10 repelling beads joined by 9 springs into a tree

Classical beads a to j move in three dimensions. Each of the springs ab, bc, bh, bi, bj, cd, cg, de, df has the energy r²/2, and each of the 45 pairs of beads adds 1/r, r being their distance. Springs can cross. Enclose the lowest energy E₀.

Bounds are rounded outwards (lower ones down, upper ones up), the best c down, and energies in other dimensions up. Unless stated otherwise, gaps come from the printed bounds.

For any w > 0, 1/r ≥ m(w) − wr²/2 with m = (3/2)w^(1/3), and equality at w = 1/r³. Giving each pair a weight w leaves Σ m(w) plus a quadratic form in the positions, with the matrix Ω = L − L(w), where L is the springs' graph Laplacian and L(w) that of the weights. So Ω ⪰ 0 proves E₀ ≥ Σ m(w).

Equal weights. The degrees are 1, 5, 3, 3, 1, 1, 1, 1, 1, 1, and det(λ − L) = λ(λ − 1)⁴(λ⁵ − 14λ⁴ + 66λ³ − 120λ² + 69λ − 10). Its lowest nonzero root, 0.2183, must cover the eigenvalue 10w of L(w), so w = 0.02183 and E₀ ≥ 18.86.

Paths. There are 9, 16, 12, 8 pairs at graph distances D = 1, 2, 3, 4. Try w = c/D³. By Cauchy–Schwarz a pair's r² is at most D times the sum of r² along a shortest path, so it loads each spring there by c/D², shared equally among such paths. The loads, divided by c, are
bc: 1 + 6/4 + 10/9 + 8/16 = 4.1111
cd: 1 + 4/4 + 8/9 + 8/16 = 3.3889
ab bh bi bj: 1 + 4/4 + 2/9 + 2/16 = 2.3472
cg: 1 + 2/4 + 6/9 = 2.1667
de df: 1 + 2/4 + 2/9 + 4/16 = 1.9722
Loads up to 1 keep Ω ⪰ 0, so c ≈ 0.2432. The unrounded c gives m ≈ 0.9363, 0.4682, 0.3121, 0.2341 and E₀ ≥ 21.53. Testing Ω directly allows c = 0.357, for 24.47.

Free weights. E is convex in the Gram matrix of the beads, so its minimum in 9 dimensions is easy to find, and its unrounded distances give the best w, here rounded down.
pairs | D | r | w | m | r in 3D
ab bh bi bj | 1 | 1.350 | 0.406 | 1.1107 | 1.34–1.37
bc | 1 | 1.886 | 0.149 | 0.7952 | 1.90
cd | 1 | 1.664 | 0.217 | 0.9014 | 1.67
cg | 1 | 1.236 | 0.529 | 1.2131 | 1.23
de df | 1 | 1.245 | 0.518 | 1.2047 | 1.25
ac ch ci cj | 2 | 2.726 | 0.0493 | 0.5500 | 2.59–2.89
ah ai aj hi hj ij | 2 | 2.016 | 0.121 | 0.7419 | 1.77–2.60
bd | 2 | 3.424 | 0.0249 | 0.4380 | 3.44
bg | 2 | 2.633 | 0.0547 | 0.5694 | 2.65
ce cf | 2 | 2.685 | 0.0516 | 0.5584 | 2.69
dg | 2 | 2.194 | 0.0946 | 0.6835 | 2.17
ef | 2 | 1.784 | 0.176 | 0.8406 | 1.78
ad dh di dj | 3 | 4.144 | 0.014 | 0.3615 | 3.99–4.55
ag gh gi gj | 3 | 3.367 | 0.0262 | 0.4455 | 3.16–3.87
be bf | 3 | 4.362 | 0.012 | 0.3434 | 4.38
eg fg | 3 | 3.077 | 0.0343 | 0.4874 | 3.05
ae af eh ei ej fh fi fj | 4 | 5.030 | 0.00785 | 0.2981 | 4.64–5.50
Ω has the diagonal 0.126, 3.123, 1.805, 1.572, 0.177, 0.177, 0.148, 0.126, 0.126, 0.126, and exact elimination finds only the positive pivots 0.126, 0.319, 0.586, 0.905, 0.0005, 0.0004, 0.0005, 0.003, 0.002. So E₀ ≥ 27.33. Weights of 14 digits (<0.01 s) give 27.35, and with the best of 150 descents in 3D,
27.35 ≤ E₀ ≤ 27.51.

Relative to the upper bound, the gap is 31% with equal weights, 22% with paths, 11% with the best c and 0.58% with free weights. The relaxed optimum spans 6 dimensions (numerically), with Σx² = 37.9, 3.06, 2.03, 2.03, 2.03, 1.59 along its principal axes. The trial has Σx² = 38.7, 5.46, 4.97. Of the gap, from unrounded values, under 0.1% is the quadratic form Ω, and the tangents lose over 99.9%, led by the rows of ah (77.1%), ag (8.6%) and ae (6.3%). The best energies found in 1D (32.52) and in 2D (27.94) obey the same bound.